One qubit and two modes with anisotropic and transverse coupling

With Pauli matrices X, Y, Z and untruncated oscillators a and b, in units of a's quantum,
H = 1.5Z + a†a + 2b†b + [(0.8X + 0.4iY)a† + h.c.] + 0.6X(b + b†).
Bound the ground energy E from below, by sums of squares and by constraints on the ground state's moments.

Bounds are rounded outwards (lower ones down, upper ones up). Gaps and percentages come from the printed numbers, unless stated otherwise.

H is real and commutes with Z(−1)^(a†a + b†b). A Ritz state with up to 8 quanta gives E ≤ −1.92794629, which is S ≈ 0.428 below the uncoupled level at −1.500. Dropping the squares A†A with A = 0.8X + 0.4iY + a and 2A†A with A = 0.3X + b leaves −0.98 + 2.14Z, so E ≥ −3.1200, a gap of 2.8 S.

Any other squares A†A may be dropped too, if what remains acts on the qubit alone. Letting A combine a, a†, b, b† and qubit operators of the same symmetry gives −2.0112, closing 93% of that gap. Further terms in A, the best pair first:
Za and Za†: −1.9367, 99% closed (in their place, the pair with Zb would reach about −1.9888).
Zb and Zb†: −1.9325, 99.6% closed.

Pruned and rounded, such a certificate is H = R + Σ Qᵢⱼvᵢ†vⱼ, with Q positive semidefinite and given by its lower triangle:
v = (X, iY, a, a†, b, b†, Za, Za†),
Q = [0.96; −0.82, 0.83; 0.2, −0.06, 0.42; 0.21, −0.2, 0.01, 0.07; 0.43, −0.16, −0.05, 0, 1.95; 0.17, −0.16, 0, 0.05, 0, 0.05; 0.01, 0.15, 0.07, 0.01, 0.05, 0.01, 0.42; −0.25, 0.24, −0.01, −0.07, −0.01, −0.05, −0.01, 0.09].
Expanding reproduces H's terms with oscillators, for example:
Xa: 0.2 + 0.21 + 0.15 + 0.24 = 0.8
iYa: −0.01 − 0.25 + 0.06 − 0.2 = −0.4
Xb: 0.43 + 0.17 = 0.6
a†a: 0.42 + 0.07 + 0.42 + 0.09 = 1
b†b: 1.95 + 0.05 = 2
iYb: 0.16 − 0.16 = 0
a²: 0.01 − 0.01 = 0
b†a: −0.05 + 0.05 = 0
Za²: −0.01 + 0.01 = 0
Za†a: 2·0.07 − 2·0.07 = 0
What remains is R = −2, so E ≥ −2. This short version closes 94% of the first gap.

Allowing every A that is linear in the oscillators is the same as minimizing ⟨H⟩ over moments of degree 2 with all ⟨A†A⟩ ≥ 0, and gives −1.9325. An eigenstate also has ⟨[H, O]⟩ = 0, which that optimum violates. Of the most violated cases, these four gain most, with shares from unrounded bounds:
[H, Xa] = −0.8 + 0.4Z − Xa + 3iYa − 0.8(Za² − Za†a) has the mean 0.037. Imposed alone, it closes 8.2% of what is left.
[H, iYa] = 0.4 − 0.8Z + 3Xa − iYa − 1.6(Za² + Za†a) − 1.2(Zab + Zb†a) has the mean 0.036. Imposed alone, it closes 3.4% of what is left.
[H, Xb] = −0.6 − 2Xb + 3iYb − 0.8(Zab − Za†b) has the mean 0.018. Imposed alone, it closes 1.5% of what is left.
[H, iYb] = −0.6Z + 3Xb − 2iYb − 1.6(Zab + Za†b) − 1.2(Zb² + Zb†b) has the mean 0.018. Imposed alone, it closes 1.0% of what is left.
A ground state has ⟨O†[H, O]⟩ ≥ 0 as well, since O cannot lower its energy. The cases that limit the fourth moments are
O = a²: ⟨1.6Xa†²a + 0.8iYa†²a + 2a†²a²⟩ ≤ 0.
O = ab: ⟨0.6Xa†b†a + 0.8Xa†b†b + 0.4iYa†b†b + 3a†b†ab⟩ ≤ 0.
O = b²: ⟨1.2Xb†²b + 4b†²b²⟩ ≤ 0.

In the table O runs over the products whose commutator fits the degree, and ⟨Oᵢ†[H, Oⱼ]⟩ is a positive matrix.
constraints | moments | lower bound | gap/S | time
degree 2: squares | 17 | −1.9325 | 0.011 | 10 ms
and [H, O] | 17 | −1.9299 | 0.0046 | 10 ms
and O†[H, O] | 17 | −1.9299 | 0.0046 | 30 ms
degree 4: squares alone | 75 | −1.9325 | 0.011 | 50 ms
and O†[H, O] for O = a², ab, b² | 75 | −1.927992 | 1.1e-4 | 40 ms
and [H, O] | 75 | −1.927965 | 4.4e-5 | 50 ms
and O†[H, O] | 75 | −1.92794630 | 2.3e-8 | 90 ms
Squares of degree 4 alone gain nothing, as their quartic terms cannot cancel. The solver's residuals are bounded with the ground state's ‖aᵏψ‖ ≤ 1.2ᵏ and ‖bᵏψ‖ ≤ 0.3ᵏ, which follow from taking those powers for O. Maximizing ⟨H⟩ under the last row's constraints gives E ≤ −1.9279434 with no trial state.

With ⟨H⟩ held below the Ritz bound, the sixth row encloses these moments of the equal mixture of ground states:
moment | first row's optimum (uncertified) | proved
⟨Z⟩ | −0.807 | [−0.8137, −0.8136]
⟨Xa⟩ | −0.339 | [−0.3234, −0.3232]
⟨iYa⟩ | 0.221 | [0.2227, 0.2228]
⟨Xb⟩ | −0.145 | [−0.1389, −0.1387]
⟨a²⟩ | 0.183 | [0.1695, 0.1696]
⟨a†a⟩ | 0.123 | [0.1108, 0.1110]
⟨b†b⟩ | 0.024 | [0.0218, 0.0219]